Bounds on the magnetization of the Hubbard model on the diamond chain at n = 1/2

Spin-½ electrons move on an infinite one-dimensional lattice with sites A, B and C in each cell. Each cell's bonds, with the far end's cell offset in brackets, are A–B, A–C, B–A(1), C–A(1). Coordination numbers are 4 for A, and 2 for B and C.

  H = −Σ_bonds t T_ij + Σ_sites U d_i,

with T_ij = Σ_σ (c†_iσ c_jσ + h.c.), n_i = n_i↑ + n_i↓ and d_i = n_i↑ n_i↓. Here t = 1 and U = 8. There are n = 1/2 electrons per site, or 3/2 per cell. Let m be twice the total Sᶻ per site, and e(m) the lowest energy per site at that m. How large can m be in a ground state, with and without a field term −b m?

Bounds are rounded outwards (lower ones down, upper ones up), the lines' intercepts down and trial values Φ up; a tiny safety margin can shift even round values. Percentages come from the printed numbers, and the percentage of saturation is rounded up.

Lower bounds come from Anderson's argument. In a symmetry-averaged state equivalent terms have equal means, so one cell of H − μ Σ n_i − 2bSᶻ has the same mean as any cluster operator h with the same total coefficient for each type of term. That mean is at least the lowest level of h over all particle numbers. The equivalent sites are B ~ C. The coefficients are optimized on the sites A0 B0 C0 A1, and then on A0 B0 C0 A1 B1 C1 A2 B2, there with T_ij and S_i·S_j allowed on further pairs (S_i the spin at i), in 39 s a point. Sites are named by position, so B1 is site B of cell 1. Upper bounds are from matrix-product states of bond dimension up to 56. The gap between the two is given relative to the energy 0.852 that the lowest trial state gains over uncorrelated sites, filled at random so as to minimize just the on-site terms. These have energy 0.

At m = 1/18, with sites numbered from 1 as listed, the coefficients on four sites, at μ = −0.44 and b = 0.74, round to
  h = −4(T_12 + T_13 + T_24 + T_34)/4 + 8(d_1 + d_4)/2 + 16(d_2 + d_3)/2 + 0.44(n_1 + n_4)/2 + 0.88(n_2 + n_3)/2 − 1.48(Sᶻ_1 + Sᶻ_4)/2 − 2.96(Sᶻ_2 + Sᶻ_3)/2.
With 0, 1, 2, … electrons the lowest levels are about 0.00, −2.23, −2.688, −2.676, −1.29, 2.72, 7.53, 16.71, 26.64. The proved minimum gives e ≥ [−2.6879 − 0.44 × 1.5 + 0.74 × 1/6]/3 ≥ −1.075.

At m = 7/18, the coefficients on four sites, at μ = −0.924 and b = 0.924, round to
  h = −4(T_12 + T_13 + T_24 + T_34)/4 + 8(d_1 + d_4)/2 + 16(d_2 + d_3)/2 + 0.924(n_1 + n_4)/2 + 1.848(n_2 + n_3)/2 − 1.848(Sᶻ_1 + Sᶻ_4)/2 − 3.696(Sᶻ_2 + Sᶻ_3)/2.
The levels are about 0.00, −2.000, −2.000, −2.000, −0.18, 4.17, 9.14, 18.99, 29.54. The proved minimum gives e ≥ [−2.0001 − 0.924 × 1.5 + 0.924 × 7/6]/3 ≥ −0.770.

The table's other lower bounds, including all those on 8 sites, come from separate certificates that are not shown. Unless stated otherwise, what follows uses the better lower bound in each row. Full polarization is m = 1/2. Each certificate holds at every m, as a line of slope b below e(m).
m | lower bound, 4 sites | lower bound, 8 sites | upper bound | gap | the better bound's line
0 | −1.105 | −0.898 | −0.852 | 5.4% | −0.898
1/18 | −1.075 | −0.895 | −0.846 | 5.8% | −0.906 + 0.188m
1/6 | −0.975 | −0.851 | −0.803 | 5.6% | −0.933 + 0.49m
5/18 | −0.873 | −0.791 | −0.743 | 5.6% | −0.958 + 0.598m
1/3 | −0.821 | −0.755 | −0.710 | 5.3% | −0.98 + 0.673m
7/18 | −0.770 | −0.716 | −0.675 | 4.8% | −1 + 0.729m
1/2 | −0.667 | −0.629 | −0.600 | 3.4% | –
At full polarization any large enough b will do, so no line is listed.

Without a field, no line may lie above a trial energy at the ground state's m. Here the state with m = 0 reaches −0.852, so m ≤ (−0.852 + 0.933)/0.49 ≤ 0.17. That is 34% of saturation at most. By convexity and spin reversal e(0) is the minimum, so full polarization costs at least −0.629 + 0.852 = 0.223 and at most −0.600 + 0.898 = 0.298 per site. To beat the state with m = 1/6, saturation needs b ≥ (−0.629 + 0.803)/(1/3) ≥ 0.522.

In a field, m minimizes e − bm. A line a + sm and a trial value Φ of e − bm then require a + (s − b)m ≤ Φ.
  At b = 0.1 the state with m = 0 reaches −0.852, so m ≤ (−0.852 + 0.933)/(0.49 − 0.1) ≤ 0.21.
  At b = 0.3 the state with m = 1/18 reaches −0.862, so m ≤ (−0.862 + 0.980)/(0.673 − 0.3) ≤ 0.32.
  At b = 0.4 the state with m = 1/6 reaches −0.869, so m ≤ (−0.869 + 1.000)/(0.729 − 0.4) ≤ 0.40.
  At b = 0.6 the state with m = 1/3 reaches −0.910, so m ≥ (−0.910 + 0.898)/(0 − 0.6) ≥ 0.02.

Convexity also brackets the field that holds a given m between chords (lower limits under 0.01 are left out):
  m = 1/18: b ≤ (−0.675 + 0.895)/(1/3) ≤ 0.66
  m = 1/6: b ≤ (−0.600 + 0.851)/(1/3) ≤ 0.76
  m = 5/18: b ≥ (−0.791 + 0.846)/(2/9) ≥ 0.24 and b ≤ (−0.600 + 0.791)/(2/9) ≤ 0.86
  m = 1/3: b ≥ (−0.755 + 0.846)/(5/18) ≥ 0.32 and b ≤ (−0.600 + 0.755)/(1/6) ≤ 0.93
  m = 7/18: b ≥ (−0.716 + 0.803)/(2/9) ≥ 0.39 and b ≤ (−0.600 + 0.716)/(1/9) ≤ 1.05